Choosing N-representability conditions beyond P, Q and G: 7 electrons in 7 orbitals of the radical [N]=C=CCO

The radical C₃H₄NO (SMILES [N]=C=CCO, with its heavy atoms numbered from the left). Bond lengths in Å: N–C2 1.16; C2–C3 1.36. We keep 7 electrons in 7 localized ROHF/6-31G* orbitals of the doublet, and freeze the other 30. Filled in the mean field: 1 = σ(C2–C3), 2 = sp(N), 3 = π(N–C2). Half filled: 4 = p(N) − p(C3). Empty: 5 = π*(N–C2), 6 = σ*(C2–C3), 7 = outer sp(N). Outer orbitals lie beyond the valence shells.

H = Σ h_pq E_pq + ½ Σ (pq|rs)(E_pq E_rs − δ_qr E_ps), where E_pq = a_p†a_q + b_p†b_q, and a and b annihilate up and down electrons. Our bounds are for this finite model, defined by these rounded integrals, with h_pq = h_qp, (pq|rs) = (qp|rs) = (rs|pq) and all others zero. Repulsion integrals under 12 were replaced by their mean field. All energies are in millihartree.
h11 = −3408, h22 = −3001, h33 = −2941, h44 = −2306, h55 = −2554, h66 = −2125, h77 = −1554, h12 = 23, h13 = −1, h14 = −1, h16 = −160, h26 = −29, h27 = 418, h34 = −90, h35 = −11, h45 = −232, h56 = −2, h57 = −1, h67 = −2
(11|11) = 756, (11|22) = 245, (11|33) = 399, (11|44) = 461, (11|55) = 451, (11|66) = 696, (11|77) = 225, (22|22) = 764, (22|33) = 456, (22|44) = 242, (22|55) = 457, (22|66) = 244, (22|77) = 621, (33|33) = 501, (33|44) = 307, (33|55) = 494, (33|66) = 391, (33|77) = 389, (44|44) = 464, (44|55) = 344, (44|66) = 476, (44|77) = 218, (55|55) = 518, (55|66) = 450, (55|77) = 387, (66|66) = 701, (66|77) = 222, (77|77) = 548
(13|13) = 27, (14|14) = 40, (15|15) = 27, (16|16) = 149, (23|23) = 35, (24|24) = 12, (25|25) = 48, (27|27) = 133, (34|34) = 56, (35|35) = 126, (36|36) = 14, (37|37) = 12, (45|45) = 67, (46|46) = 27, (56|56) = 31, (57|57) = 16
(11|16) = 15, (11|27) = −18, (11|34) = −71, (11|35) = −107, (11|45) = −35, (11|67) = 30, (22|16) = 38, (22|26) = 29, (22|27) = −187, (22|34) = 113, (22|35) = 134, (22|45) = 117, (22|67) = −21, (33|16) = 69, (33|27) = −83, (33|34) = 59, (33|45) = 70, (44|16) = −72, (44|27) = −29, (44|34) = −57, (44|45) = −70, (44|67) = 15, (55|16) = 71, (55|27) = −92, (55|34) = 38, (55|35) = −16, (55|45) = 55, (66|27) = −19, (66|34) = −69, (66|35) = −98, (66|45) = −53, (66|67) = 31, (77|16) = 32, (77|26) = 21, (77|27) = −124, (77|34) = 89, (77|35) = 102, (77|45) = 92, (77|67) = −17
(13|14) = −26, (13|15) = −21, (13|36) = 12, (13|56) = −27, (14|46) = −26, (14|56) = 24, (15|36) = −18, (15|56) = 22, (16|34) = 27, (16|35) = −47, (16|45) = 53, (23|24) = 20, (23|25) = 38, (23|57) = −15, (24|25) = 24, (25|37) = −13, (25|57) = −17, (26|27) = −12, (27|34) = −35, (27|35) = −56, (27|45) = −37, (34|35) = 49, (34|45) = 52, (35|45) = 29, (35|67) = −12, (36|56) = −14, (37|57) = 12

How cheaply can we bound the energy E of the lowest doublet to within 1.5? The variational 2-RDM (two-electron reduced density matrix) lower bound, or bootstrap, is a semidefinite program. Its unknowns are the one- and two-body moments (expectation values), and it minimizes ⟨H⟩ under conditions that the true state meets. The moments that it finds, the minimizer, need not be those of any state. They can be taken real, and averaged over spin rotations. For an open shell, averaging over rotations makes the program smaller but the bound weaker. We start with the sum rules ⟨N⟩ = 7, ⟨E_pq N⟩ = 7⟨E_pq⟩ and ⟨S²⟩ = ¾, and with ⟨O†O⟩ ≥ 0 for every O that removes two electrons (the P condition), adds two (Q) or moves one (G). At each step we try further conditions, going on to larger ones, up to a limit, if none gains much. We shortlist them by their results, and from that list keep the cheapest that meets the target, or else the cheapest that gains at least nine tenths as much as the best.

For orbital 1, say, n1 = E11, m1 = 2 − n1, q1 = n1 − 1, S1 is its spin, and z1, s1 and d1 project on zero, single and double occupation. A configuration lists the number of electrons in each orbital. The upper bound comes from a truncated configuration-interaction (CI) trial state, here multireference CISD (up to two electrons moved from 2221000 or 2211100), at −12858.80. Its main configurations, with their weights rounded down, are 2221000 93.4%, 2211100 2.2%, 2201200 1.3%, 2212000 0.87%, 2202100 0.33%, 0221020 0.29%. We build several such states with the help of full CI, which is affordable here, and pick one with a small error. Full CI also guides the search, by showing how much is left to gain. Numbers are computed in floating point unless they are called proved. Proved bounds are rounded outwards. Unproved energies and gains can be off by 1 in their last digit, as we round them so that they add up. Working uses the printed numbers, an expectation value given without working uses the unrounded moments, and a 0 may be a small number rounded.

Step 1. P, Q and G give −12870.98, which leaves a gap of 12.18. We show a few of the moments, rounded, in units of 10⁻⁴. We mostly pick ones that differ a lot from the trial state's, or that a test below depends on.
moment | meaning | trial state | minimizer
z2 | sp(N) empty | 40 | 63
m1m2 | holes in σ(C2–C3) times holes in sp(N) | 0 | 133
m2n7 | holes in sp(N) times electrons in outer sp(N) | 140 | 226
n5n7 | electrons in π*(N–C2) times electrons in outer sp(N) | 25 | 179
S2·S4 | spin correlation of sp(N) and orbital 4 | 1 | 28
E53² | a pair from π(N–C2) to π*(N–C2) | −2243 | −2541
E61E53 | electrons from σ(C2–C3) to σ*(C2–C3) and from π(N–C2) to π*(N–C2) | 665 | 923
Against the trial state, the minimizer changes the terms of H that move no electrons by +14.0. Among the others, it saves most on moving a pair from π(N–C2) to π*(N–C2) (−3.7), then two electrons from σ(C2–C3) and π(N–C2) to π*(N–C2) and σ*(C2–C3) (−3.0), then two electrons from sp(N) and π(N–C2) to π*(N–C2) and outer sp(N) (−2.8).

Erdahl's T1 condition is ⟨O†O + OO†⟩ ≥ 0 for any sum O of products of three annihilators. The three-body terms cancel. T2 is like T1, but for products of a creator followed by two annihilators. The negative eigenvalues of the whole T1 matrix, over spin orbitals, add up to −1798 in those units, with most weight on products of the orbitals 345 (10%), 156 (7%), 135 (5%) and 247 (5%). Those of T2 add up to −8728, led by 5†45 (4%), 5†35 (4%), 4†35 (3%) and 5†27 (2%).

To find the numbered tests, we scan thousands of simple inequalities at the minimizer, and pick a few that it breaks, favouring short ones with a large estimated gain. For contrast, we sometimes add one that it meets.

(1) The spin of orbital 4 can couple to sp(N) only while that holds one electron, and S2·S4 is −¾ in a singlet and ¼ in a triplet. So S2·S4 ≤ ¼ s2.
⟨¼ s2 − S2·S4⟩ = ¼(19) − 28 = −23.25, which is impossible. The trial state gives 6.7.

(2) An odd number of electrons in sp(N), orbital 4 and outer sp(N) leaves a net spin. With Y = m2 − q4 − n7 and T = S2 − S4 + S7, Y + 2Tz is odd, so its square is at least 1, and averaging over rotations gives 3Y² + 4T² ≥ 3.
⟨Y²⟩ = ⟨1 + m2 + n7 + 2 z2 − s4 + 2 d7 − 2 m2q4 − 2 m2n7 + 2 q4n7⟩ = 10000 + 145 + 128 + 2(63) − 9805 + 2(40) − 2(14) − 2(226) + 2(−8) = 178
⟨T²⟩ = ⟨¾ s2 + ¾ s4 + ¾ s7 − 2 S2·S4 + 2 S2·S7 − 2 S4·S7⟩ = ¾(19) + ¾(9805) + ¾(49) − 2(28) + 2(−20) − 2(21) ≈ 7267
⟨3Y² + 4T² − 3⟩ = 3(178) + 4(7267) − 30000 = −398, which is impossible. The trial state gives 128. Mixing in 398/526 ≈ 76% of the trial state would repair it, so alone it can close at most that much of the gap.

T2′ extends T2 by letting each of its two squares add its own single annihilators, on any of the same orbitals, to O. Braces limit O to some orbitals. Three sets in braces give the orbitals for each of O's three factors. Doublet or quartet limits O to that spin. We can ask that a few orbitals have a positive reduced density matrix, with only the electron numbers and spins that the other orbitals can complete. Its higher moments are new unknowns, shared with any other condition on those orbitals.
A condition's cost is its number of Lagrange multipliers: one for an equation or inequality, and r(r + 1)/2 for each spin block with r rows, which makes 3724 for P, Q and G. Its least eigenvalue is that of its matrix at the current minimizer, in the moments' units, with a row for each distinct product of operators. Its gain is the rise in the bound when we add it and solve again. A density matrix has a row for each allowed state. Higher moments are chosen to make the least eigenvalue as large as possible, even where kept conditions share them.
To search for good orbitals for a type of condition, we estimate the gains of many choices, solve with up to three of the most promising, and list the best. Other candidates may just take the orbitals of a numbered test. In all we solve with 16 conditions, and list 8.
condition | cost | least eigenvalue | gain
(2) alone | 1 | – | 0.25
density matrix of {2,4} | 15 | −11 | 0.15
quartet T1 on {1,3,4,5,6} | 55 | −23 | 0.96
density matrix of {2,4,7} | 105 | −3.5 | 0.46
density matrix of {3,4,5} | 105 | −5.3 | 1.40
T2 on {1,3,4,5}†{6}{1,3,5,6} | 484 | −35 | 1.62
T2′ on {3,4,5}†{3,5}{3,4,5} | 510 | −78 | 1.18
T1 on {1,3,6}{1,5,6}{3,4,5} | 583 | −44 | 3.28
We keep T1 on {1,3,6}{1,5,6}{3,4,5}, and the gap falls to 8.90.

Step 2.
moment | meaning | trial state | minimizer
z2 | sp(N) empty | 40 | 68
m1m2 | holes in σ(C2–C3) times holes in sp(N) | 0 | 110
m1n6 | holes in σ(C2–C3) times electrons in σ*(C2–C3) | 169 | 213
n5n7 | electrons in π*(N–C2) times electrons in outer sp(N) | 25 | 175
E53² | a pair from π(N–C2) to π*(N–C2) | −2243 | −2575

The negative eigenvalues of T1 add up to −1216, led by 345 (8%), 247 (7%), 256 (6%) and 237 (5%). Those of T2 add up to −5615, led by 5†27 (4%), 4†35 (3%), 5†37 (3%) and 5†45 (3%).

(3) X = m1 − n6, or 2 less the electrons in σ(C2–C3) and σ*(C2–C3), takes integer values, so X² ≥ X.
⟨X⟩ = ⟨m1 − n6⟩ = 150 − 127 = 23
⟨X²⟩ = ⟨m1 + n6 + 2 z1 + 2 d6 − 2 m1n6⟩ = 150 + 127 + 2(41) + 2(36) − 2(213) = 5
⟨½X(X − 1)⟩ = ½(5) − ½(23) = −9, which is impossible. The trial state gives 3.4. So alone it can close at most 9/12.4 ≈ 73% of the gap.

(4) W = S2·S7 − S2·S5 vanishes unless sp(N) has an unpaired electron. If only orbital 7 has one too, W ≥ −¾, and if only 5 has, W ≥ −¼. If both have, W is 0 in the quartet and ±½√3 in the doublets. So, rounding down, W ≥ −⅞ s2.
⟨⅞ s2 + S2·S7 − S2·S5⟩ = ⅞(21) + (−21) − 15 ≈ −17.6, which is impossible. The trial state gives 2.4.

We solve with 22 conditions, and list 12. From a long list like this one we also drop some at random, but never the best of all.
condition | cost | least eigenvalue | gain
(4) alone | 1 | – | 0.11
(3) alone | 1 | – | 0.13
density matrix of {1,6} | 15 | −1.2 | 0.13
density matrix of {3,4,5} | 105 | −4.5 | 1.00
density matrix of {2,5,7} | 105 | −1.8 | 0.51
T1 on {3,4}{5,7}{2,3,4} | 157 | −28 | 0.43
quartet T1 on {2,3,4,5,6,7} | 210 | −8.7 | 0.17
T2 on {1,3,4,5}†{6}{1,3,5,6} | 484 | −4.2 | 0.13
T2′ on {3,4,5} | 606 | −57 | 0.69
quartet T1 | 630 | −13 | 0.39
T1 on {2,3,4,5,7} | 875 | −50 | 3.10
quartet T2 on {2,3,4,5,6}†{2,4,5,7}{3,4,5,7} | 1275 | −30 | 1.38
The last addition has cut the gain of T2 on {1,3,4,5}†{6}{1,3,5,6} from 1.62 to 0.13. We keep T1 on {2,3,4,5,7}, and the gap falls to 5.80.

Step 3.
moment | meaning | trial state | minimizer
m1m2 | holes in σ(C2–C3) times holes in sp(N) | 0 | 139
m1n7 | holes in σ(C2–C3) times electrons in outer sp(N) | 0 | 101
m2n6 | holes in sp(N) times electrons in σ*(C2–C3) | 1 | 129
E61E53 | electrons from σ(C2–C3) to σ*(C2–C3) and from π(N–C2) to π*(N–C2) | 665 | 788
E61E54 | electrons from σ(C2–C3) to σ*(C2–C3) and from orbital 4 to π*(N–C2) | −575 | −756

The negative eigenvalues of T1 add up to −770, led by 146 (6%), 156 (6%), 256 (5%) and 126 (5%). Those of T2 add up to −3555, led by 5†16 (3%), 6†16 (2%), 4†16 (2%) and 3†16 (2%).

(5) An orbital that is empty or doubly occupied acts as a spin ½ (Anderson's pseudospin), which adding a pair flips. W = ¼[(n1 − 1)(n2 − 1) + (E12² + E21²)] is a product of the pseudospins of σ(C2–C3) and sp(N). It is ¼ or −¾ if neither is singly occupied, and otherwise 0. So W ≤ ¼(1 − s1).
⟨¼(1 − s1) − W⟩ = ⟨¼ m2 + ½ z1 − ¼ m1m2 − ½ E21²⟩ = ¼(155) + ½(43) − ¼(139) − ½(18) = 16.5, so it holds. The trial state gives 40.

(6) An odd number of electrons in σ(C2–C3), sp(N), σ*(C2–C3) and outer sp(N) leaves a net spin. With Y = m1 + m2 − n6 − n7 − 1 and T = S1 − S2 + S6 − S7, Y + 2Tz is odd, so 3Y² + 4T² ≥ 3.
⟨Y²⟩ = ⟨1 − m1 − m2 + 3 n6 + 3 n7 + 2 z1 + 2 z2 + 2 d6 + 2 d7 + 2 m1m2 − 2 m1n6 − 2 m1n7 − 2 m2n6 − 2 m2n7 + 2 n6n7⟩ = 10000 − 151 − 155 + 3(132) + 3(107) + 2(43) + 2(55) + 2(35) + 2(32) + 2(139) − 2(215) − 2(101) − 2(129) − 2(181) + 2(79) = 9925
⟨T²⟩ = ⟨¾ s1 + ¾ s2 + ¾ s6 + ¾ s7 − 2 S1·S2 + 2 S1·S6 − 2 S1·S7 − 2 S2·S6 + 2 S2·S7 − 2 S6·S7⟩ = ¾(64) + ¾(45) + ¾(61) + ¾(43) − 2(−5) + 2(−29) − 2(17) − 2(17) + 2(−23) − 2(−10) = 17.75
⟨3Y² + 4T² − 3⟩ = 3(9925) + 4(17.75) − 30000 = −154, which is impossible. The trial state gives 174. So alone it can close at most 154/328 ≈ 47% of the gap.

We solve with 21 conditions, and list 12.
condition | cost | least eigenvalue | gain
(6) alone | 1 | – | 0.07
density matrix of {1,2} | 15 | 3.0 | 0.00
quartet T1 on {1,3,4,5,6,7} | 210 | −6.0 | 0.06
density matrices of {1,3,6}, {1,4,6} and {1,5,6} | 315 | −0.88 | 0.46
T2 on {1,2,3,4,5,6}†{6}{1,5} | 378 | −10 | 0.29
T1 on {1,6}{1,4,5}{1,5,6,7} | 423 | −9.9 | 0.37
density matrix of {1,2,6,7} | 943 | −0.72 | 0.61
density matrix of {1,3,4,6} | 943 | −0.26 | 0.89
quartet T2 on {2,3,4,5,6}†{2,4,5,7}{3,4,5,7} | 1275 | −1.8 | 0.00
density matrices of {1,3,4,6} and {1,3,5,6} | 1886 | −0.35 | 1.28
T1 on {1,2,3,4,5,6} | 2695 | −25 | 1.41
T2′ on {1,3,5,6}†{1,3,4}{4,5,6} | 3609 | −18 | 0.65
We keep the density matrices of {1,3,4,6} and {1,3,5,6}, and the gap falls to 4.52.

Step 4.
moment | meaning | trial state | minimizer
m1m2 | holes in σ(C2–C3) times holes in sp(N) | 0 | 108
m2n6 | holes in sp(N) times electrons in σ*(C2–C3) | 1 | 92
S1·S7 | spin correlation of σ(C2–C3) and outer sp(N) | 0 | 16
S2·S6 | spin correlation of sp(N) and σ*(C2–C3) | 0 | 15
E53² | a pair from π(N–C2) to π*(N–C2) | −2243 | −2388
Against the trial state, the minimizer changes the terms of H that move no electrons by +8.2. Among the others, it saves most on moving a pair from π(N–C2) to π*(N–C2) (−1.8), then two electrons from σ(C2–C3) and orbital 4 to π*(N–C2) and σ*(C2–C3) (−1.5), then two electrons from σ(C2–C3) and π(N–C2) to π*(N–C2) and σ*(C2–C3) (−1.2).

The negative eigenvalues of T1 add up to −605, led by 146 (7%), 156 (7%), 257 (6%) and 256 (5%). Those of T2 add up to −2668, led by 4†35 (3%), 5†45 (2%), 5†16 (2%) and 4†16 (2%).

(7) Let T = S2 + S7, the spin of sp(N) and outer sp(N), and R = S − T. They must couple to spin ½, so T·S = ½(S² + T² − R²) is 0 if T² = 0, and otherwise has these ranges: T² = ¾, −¼ to ¾; T² = 2, −½ to 1. So T² − T·S ≥ 0.
⟨T·R⟩ = ⟨S1·S2 + S2·S3 + S2·S4 + S2·S5 + S2·S6 + S1·S7 + S3·S7 + S4·S7 + S5·S7 + S6·S7⟩ = −3 + (−10) + 3 + 7 + 15 + 16 + 6 + 0 + (−6) + (−10) = 18
With T·S = T² + T·R, ⟨T² − T·S⟩ = ⟨−T·R⟩ = −18, which is impossible. The trial state gives 6.6. So alone it can close at most 18/24.6 ≈ 73% of the gap.

We solve with 10 conditions, and list 7.
condition | cost | least eigenvalue | gain
(7) alone | 1 | – | 0.14
(7) for every choice of orbitals | 21 | – | 0.14
T2′ on {1,6}†{3,4,5}{3,4,5} | 427 | −9.2 | 0.16
quartet T1 | 630 | −10 | 0.11
density matrix of {1,2,6,7} | 943 | −0.57 | 0.64
all of T1 | 6958 | −27 | 1.11
quartet T2 on {1,3,4,5,6,7}†{1,3,4,5,6,7}{2,3,4,5,6,7} | 8001 | −18 | 0.42
We keep all of T1, and the gap falls to 3.41.

Step 5.
moment | meaning | trial state | minimizer
m1m2 | holes in σ(C2–C3) times holes in sp(N) | 0 | 66
m1n6 | holes in σ(C2–C3) times electrons in σ*(C2–C3) | 169 | 193
m2n6 | holes in sp(N) times electrons in σ*(C2–C3) | 1 | 51
E54 | an electron from orbital 4 to π*(N–C2) | 704 | 767
E53² | a pair from π(N–C2) to π*(N–C2) | −2243 | −2396

The negative eigenvalues of T2 add up to −403, led by 4†35 (8%), 5†45 (7%), 7†27 (6%) and 3†34 (4%).

(8) This tests the spins and occupations of σ(C2–C3), sp(N) and σ*(C2–C3) with the T2 operators u = E21a6 and v = E26a1, writing (u,v) for ⟨u†v + vu†⟩.
(u,u) = ⟨m1 − ½ m1m2 − ½ m1n6 + ½ m2n6 − 2 S1·S2⟩ = 131 − ½(66) − ½(193) + ½(51) − 2(8) = 11
(v,v) = ⟨m1 − ½ m1m2 − ½ m1n6 + ½ m2n6 − 2 S2·S6⟩ = 131 − ½(66) − ½(193) + ½(51) − 2(7) = 13
(u,v) = ⟨−½ m1 + ¼ m1m2 + ¼ m1n6 − ¼ m2n6 + S1·S2 − S1·S6 + S2·S6⟩ = −½(131) + ¼(66) + ¼(193) − ¼(51) + 8 − (−26) + 7 = 27.5
For O = u − v, (O,O) = 11 + 13 − 2(27.5) = −31, which is impossible. The trial state gives 43.

We solve with 12 conditions, and list 9.
condition | cost | least eigenvalue | gain
T2 on {2}†{1}{6} | 4 | −5.0 | 0.01
density matrix of {1,2,6} | 105 | −0.43 | 0.03
density matrix of {1,2,6,7} | 943 | −0.19 | 0.28
T2′ on {3,4,5,7}†{2,3,4,5,7}{2,3,4,5,7} | 6925 | −17 | 0.45
T2 on {2,3,4,5,7}†{2,4,5,7}{2,3,4,5,7} | 8535 | −8.8 | 0.30
T2′ on {2,3,4,5,6,7}†{2,3,4,5,7}{2,3,4,5,7} | 15033 | −24 | 0.76
T2 on {1,2,3,4,5,7}†{2,3,5,7}{1,2,3,4,5,7} | 22098 | −11 | 0.41
T2′ on {2,3,4,5,6,7} | 30201 | −28 | 1.11
T2′ on {2,3,4,5,6,7}†{1,2,3,4,5,6,7}{1,2,3,4,5,6,7} | 55587 | −46 | 1.96
We keep T2′ on {2,3,4,5,6,7}†{1,2,3,4,5,6,7}{1,2,3,4,5,6,7}, and the gap falls to 1.45.

These five additions cost 65889, and meet the target. Leaving out each addition in turn would lose 0.00, 0.00, 0.04, 0.13 and 1.96. So the density matrices of {1,3,4,6} and {1,3,5,6}, the costliest that the target can spare, could now be dropped, which would save 1886 and leave a gap of 1.49. For comparison, P, Q and G would leave 3.71 with all of T1 at a cost of 6958, or 1.21 with all of T2′ at a cost of 74781.

For the member of the multiplet with Sz = S, which S₊ annihilates, instead of the average over rotations, P, Q and G alone would cost 10675 and leave an energy gap of 5.68.

For the conditions that we kept, the Lagrange multipliers write H as a constant plus terms with nonnegative expectation values (a sum-of-squares certificate, too long to print). Rounding them and the trial state, checking in exact arithmetic and rounding the result outwards proves −12860.25 ≤ E ≤ −12858.79.
Evaluating the certificate in the trial state shows where the remaining gap is, rounded so as to add up: 0.02 in P, 0.05 in Q, 0.28 in G, 0.03 in the density matrices of {1,3,4,6} and {1,3,5,6}, 0.11 in all of T1 and 0.96 in T2′ on {2,3,4,5,6,7}†{1,2,3,4,5,6,7}{1,2,3,4,5,6,7}. The other conditions have under 0.01 each. Full CI gives −12859.67, so 0.87 of the gap is the trial state's own error.